Sharing out the kinetic energy in LiH₁₀¹²⁺ as a centred pentagonal antiprism

Nucleus 1 (charge 3) is at (0,0,0); nuclei 2–6 (charge 1) are at height z = 0.6, 0.85 from the z axis, at azimuths 0°, 72°, …, 288°; nuclei 7–11 (charge 1) are at height z = −0.6, 0.85 from the z axis, at azimuths 36°, 108°, …, 324°. They are held fixed. An electron in ℝ³, at distances r₁, …, r₁₁ from them, has H = −½Δ − 3/r₁ − 1/r₂ − … − 1/r₁₁ in atomic units. How well do fragments of fewer than 11 nuclei bound its ground energy E from below?

Bounds are rounded outwards (lower ones down, upper ones up). Gaps, and the percentages of them closed, come from the printed bounds.

The point group D₅d makes the sites within {2–11} equivalent. The distances are
site | to 1 | to 2–11
1 | – | 1.04 (×10)
2 | 1.04 | 0.999 (×2), 1.31 (×2), 1.62 (×2), 1.83 (×2), 2.08

If H is an average of Hamiltonians with charges on fewer sites, E is at least the average of their ground energies, since H's ground state is a trial state for each of these fragments. If each fragment's weight is shared among its images under D₅d, it's enough to match the total charges 3 on {1} and 10 on {2–11}. Single atoms do best with charge 13 each and the weights 3/13 and 10/13, which gives E ≥ −84.5. For more sites, a search with linear programs picks weights, and charges in steps of 1. Beyond pairs it skips some sets of sites, favouring the most spread out. Pairs are certified in spheroidal coordinates, larger fragments by Birman–Schwinger.

With nearest-neighbour pairs:
−½Δ − 6/r₁ − 6/r₂ (sites 1.04 apart) ≥ −24.13, weight 1/2
−½Δ − 7/r₂ − 7/r₃ (sites 0.999 apart) ≥ −31.79, weight 1/2
The charges add up: (1/2)(6) = 3 on {1}; (1/2)(6) + (1/2)(14) = 10 on {2–11}. So E ≥ −(1/2)(24.13) − (1/2)(31.79) ≥ −27.96.

With all pairs:
−½Δ − 7/r₁ − 7/r₂ (sites 1.04 apart) ≥ −31.45, weight 3/7
−½Δ − 6/r₂ − 6/r₉ (sites 2.08 apart) ≥ −20.89, weight 1/2
−½Δ − 7/r₂ − 7/r₉ ≥ −27.87, weight 1/14
The charges add up: (3/7)(7) = 3 on {1}; (3/7)(7) + (1/2)(12) + (1/14)(14) = 10 on {2–11}. So E ≥ −(3/7)(31.45) − (1/2)(20.89) − (1/14)(27.87) ≥ −25.92.

With triples:
−½Δ − 4/r₁ − 4/r₂ − 4/r₉ (sites 1.04, 1.04, 2.08 apart) ≥ −15.93, weight 1/3
−½Δ − 5/r₁ − 5/r₂ − 5/r₉ ≥ −22.29, weight 1/3
−½Δ − 4/r₂ − 4/r₄ − 4/r₁₀ (sites 1.62, 1.83, 1.83 apart) ≥ −12.93, weight 1/3
The charges add up: (1/3)(4) + (1/3)(5) = 3 on {1}; (1/3)(8) + (1/3)(10) + (1/3)(12) = 10 on {2–11}. So E ≥ −(1/3)(15.93) − (1/3)(22.29) − (1/3)(12.93) ≥ −17.05.

With quadruples:
−½Δ − 3/r₁ − 3/r₂ − 3/r₄ − 3/r₁₀ (sites 1.04, 1.04, 1.04, 1.62, 1.83, 1.83 apart) ≥ −13.40, weight 2/3
−½Δ − 3/r₁ − 4/r₂ − 4/r₄ − 4/r₁₀ ≥ −16.86, weight 1/3
The charges add up: (2/3)(3) + (1/3)(3) = 3 on {1}; (2/3)(9) + (1/3)(12) = 10 on {2–11}. So E ≥ −(2/3)(13.40) − (1/3)(16.86) ≥ −14.56.

All 11 nuclei together, with 18 Sturmian shells each, give −14.076 ≤ E ≤ −14.054 in 5.3 s. Gaps are measured from −14.054.
fragments | site sets tried | lower | gap/(−E) | previous gap closed | added time
atoms | 2 | −84.5 | 501% | – | –
nearest-neighbour pairs | 2 | −27.96 | 99% | 80% | 0.4 s
all pairs | 6 | −25.92 | 84% | 15% | 0.4 s
triples | 7 | −17.05 | 21% | 75% | 14 s
quadruples | 7 | −14.56 | 3.6% | 83% | 23 s

By weight, the chosen pairs are 1.63 apart, against 1.43 over all 55 pairs. Searching again without one pair and its equivalents takes −25.92 to −34.41 for {1,2} and −26.16 for {2,9}. The pair bound lets each fragment choose its own state, with these uncertified moments:
state | ⟨−½Δ⟩ | ⟨1/r⟩ at 1 | ⟨1/r⟩ at 2–11
{1,2}, charges 7, 7 | 23.5 | 3.92 | 3.92
{2,9}, charges 6, 6 | 18.0 | – | 3.24
{2,9}, charges 7, 7 | 24.5 | – | 3.74
all 11 | 4.7 | 3.07 | 0.959
On average they pay 20.8 of kinetic energy for 46.7 of attraction, where the real state pays 4.7 for 18.8.

The nuclei repel by at least 60.54, so the −27.96 from nearest-neighbour pairs, unlike the atoms' bound, puts this geometry above −4.5, the energy of Li²⁺ and 10 distant bare nuclei.